TM gap above band 2 of a centred rectangular photonic crystal of round rods, with plane group c2mm

Light in the plane of an infinite crystal obeys −∇²E = (2πν)² εE, for the field perpendicular to the plane, where ν is 1 over the vacuum wavelength. The cell is spanned by perpendicular vectors of lengths 1 and 0.8, with the extra translation (1/2, 1/2). With centres in fractional coordinates, ε = 16 in discs of radius 0.05 centred at (0, 1/4) and (0, 3/4); ε = 16 in discs of radius 0.03 centred at (0.15, 1/2) and (0.35, 0); and ε = 1 elsewhere. Bound max ν₂(k) and min ν₃(k) over the Brillouin zone.

Bounds, including that on |k|, are rounded outwards (lower ones down, upper ones up). So are the percentages that bound gap/midgap, which come from the printed bounds on ν.

Wave vectors are listed in the reciprocal basis, so exp(2πi G·r) is periodic for integers G = (h, j) with h + j even, and |G|² = h² + 1.5625j². The discs fill f = 4×π×0.05²/0.8 ≈ 0.03927 and 4×π×0.03²/0.8 ≈ 0.01414 of the cell. So ε has mean 1.801 and Fourier coefficients 15 × Σ f F S, where F = 2J₁(x)/x at x = 2π|G| × radius, and S is the mean of exp(−2πi G·r) over the centres. These are the first few, with each entry calculated from unrounded values:

G | G² | x | F | S | coefficient
(1, 1) | 2.5625 | 0.50, 0.30 | 0.969, 0.989 | 0, −0.588 | −0.123
(2, 0) | 4 | 0.63, 0.38 | 0.951, 0.982 | 1, −0.309 | 0.496
(0, 2) | 6.25 | 0.79, 0.47 | 0.925, 0.972 | −1, 1 | −0.339
(2, 2) | 10.25 | 1.01, 0.60 | 0.879, 0.955 | −1, −0.309 | −0.580
(3, 1) | 10.5625 | 1.02, 0.61 | 0.875, 0.954 | 0, 0.951 | 0.192
(1, 3) | 15.0625 | 1.22, 0.73 | 0.825, 0.935 | 0, −0.588 | −0.116
(4, 0) | 16 | 1.26, 0.75 | 0.815, 0.931 | 1, −0.809 | 0.321

Write [g] for a function's matrix in the kept plane waves. Ritz's method, with [ε], gives upper bounds. By Cauchy–Schwarz, multiplication by a positive g is at least the operator that is [1/g]⁻¹ on those waves and 0 on the rest. Apply that to g = c − ε, with a constant c > 16. The omitted waves then decouple and see ε = c. So replacing [ε] by c − [1/g]⁻¹ gives lower bounds, so long as each omitted wave has |k + G|² ≥ cν².

For example, at k = (1/2, 1/2) keep the two waves with |k + G|² = 41/64, the next having 169/64. The better standing wave puts 0.05341 + 0.00822 of its square in the discs, so its Ritz value is ν² ≈ (41/64)/(0.06163×16 + 0.93837×1), and ν₁ ≤ 0.577. For ν = 0.366, c ≈ 19.713, and the replacement's larger eigenvalue is c − 1/(0.06163×0.269324 + 0.93837×0.0534388) ≈ 4.7303, at most |k|²/ν² ≈ 4.7824. So ν₁ ≥ 0.366 there.

Symmetry and time reversal leave 1/4 of the zone, a quadrilateral with corners Γ = (0, 0), (1, 0), (1, 9/50) and (0, 41/50). There |k| ≤ 1.025, so c = (least omitted |G| − 1.025)²/1.11², rounded down, serves up to ν = 1.11. Where a coarse search puts the edges:

waves | next G² | c | ν₂ at Γ | ν₃ at (1, 0) | time
17 | 15.0625 | 6.62 | ≤ 0.850, no lower bound | ≤ 0.858, no lower bound | 4 ms
41 | 36 | 20 | [0.665, 0.803] | [0.680, 0.848] | 10 ms
131 | 104 | 68.2 | [0.773, 0.784] | [0.822, 0.838] | 41 ms
349 | 281 | 201 | [0.7807, 0.7832] | [0.8331, 0.8352] | 0.3 s

With 349 waves, the symmetry points and corners have:

k | vacuum ν² | ν₂ | ν₃
Γ | 0, 41/16 (×4) | [0.780, 0.784] | [1.036, 1.041]
(1/2, 1/2) | 0.64 (×2), 2.64 (×2) | [0.572, 0.575] | [1.001, 1.005]
(1, 0) | 1 (×2), 25/16 (×2) | [0.727, 0.730] | [0.833, 0.836]
(1, 9/50) | 1.05 (×3) | [0.677, 0.680] | [0.850, 0.854]

The quadratic form is convex in k. So on a triangle, the top Ritz value in the centre's two lowest states is greatest at a corner, and bounds ν₂ from above. Five triangles give ν₂ ≤ 0.8631:

corners | its ν there
Γ, (1/2, 9/100), (1/2, 1/2) | 0.8594, 0.7549, 0.6567
Γ, (1/2, 1/2), (0, 41/100) | 0.8558, 0.6628, 0.7314
Γ, (1, 0), (1, 9/50) | 0.8631, 0.7411, 0.7163
(0, 41/100), (1/2, 1/2), (0, 41/50) | 0.7555, 0.6079, 0.7083
(1/2, 9/100), (1, 9/50), (1/2, 1/2) | 0.7852, 0.7021, 0.5884

For ν₃, take the lower-bound form, replace it by its tangent in k at the centre, and add a large penalty, of rank two, on its own two lowest states there. The least eigenvalue is then at most ν₃², and concave in k, so it's least at a corner. Five triangles give ν₃ ≥ 0.7413, as the worst cell keeps the better bound that the same test gave on a larger cell, from which it was cut:

corners | its ν there | bound kept from a larger cell
Γ, (1/2, 9/100), (1/2, 1/2) | 1.0094, 0.9707, 0.9273 | –
Γ, (1/2, 1/2), (0, 41/50) | 0.9764, 0.9511, 0.7427 | –
Γ, (1, 0), (1/2, 9/100) | 1.0017, 0.6760, 0.9781 | 0.7413 on Γ, (1, 0), (1, 9/50)
(1/2, 9/100), (1, 0), (1, 9/50) | 0.9298, 0.7943, 0.8122 | –
(1/2, 9/100), (1, 9/50), (1/2, 1/2) | 0.9604, 0.7630, 0.9751 | –

Now bisect the worst cell repeatedly, each half keeping its parent's bound if that is better.

triangles | max ν₂ ≤ | min ν₃ ≥ | gap/midgap ≥ | time
2 + 2 | 0.9237 | 0.5951 | not proved | 0.2 s
5 + 5 | 0.8631 | 0.7413 | not proved | 0.6 s
20 + 20 | 0.7868 | 0.8211 | 4.2% | 2.6 s
80 + 80 | 0.7832 | 0.8331 | 6.1% | 12 s

So 0.7832 < ν < 0.8331 has no TM mode. Conversely ν₂ ≥ 0.7807 at Γ and ν₃ ≤ 0.8352 at (1, 0), which encloses both edges and limits the ratio to 6.8%. Before rounding, the cutoff's uncertainty in those two levels makes up nearly all of the enclosures' combined width. Those two Ritz states hold 87% and 40% of their electric energy where ε = 16.

TE modes fill this gap: band 2 runs from below 0.769 at (1/2, 1/2) to above 1.109 at Γ.

With 143 waves and other sizes:

radius | max ν₂ | min ν₃
0.035, 0.015 | [0.946, 0.978] | [0.946, 0.960]
0.045, 0.025 | [0.819, 0.837] | [0.864, 0.885]
0.055, 0.035 | [0.725, 0.739] | [0.771, 0.789]
0.065, 0.045 | [0.655, 0.667] | [0.685, 0.698]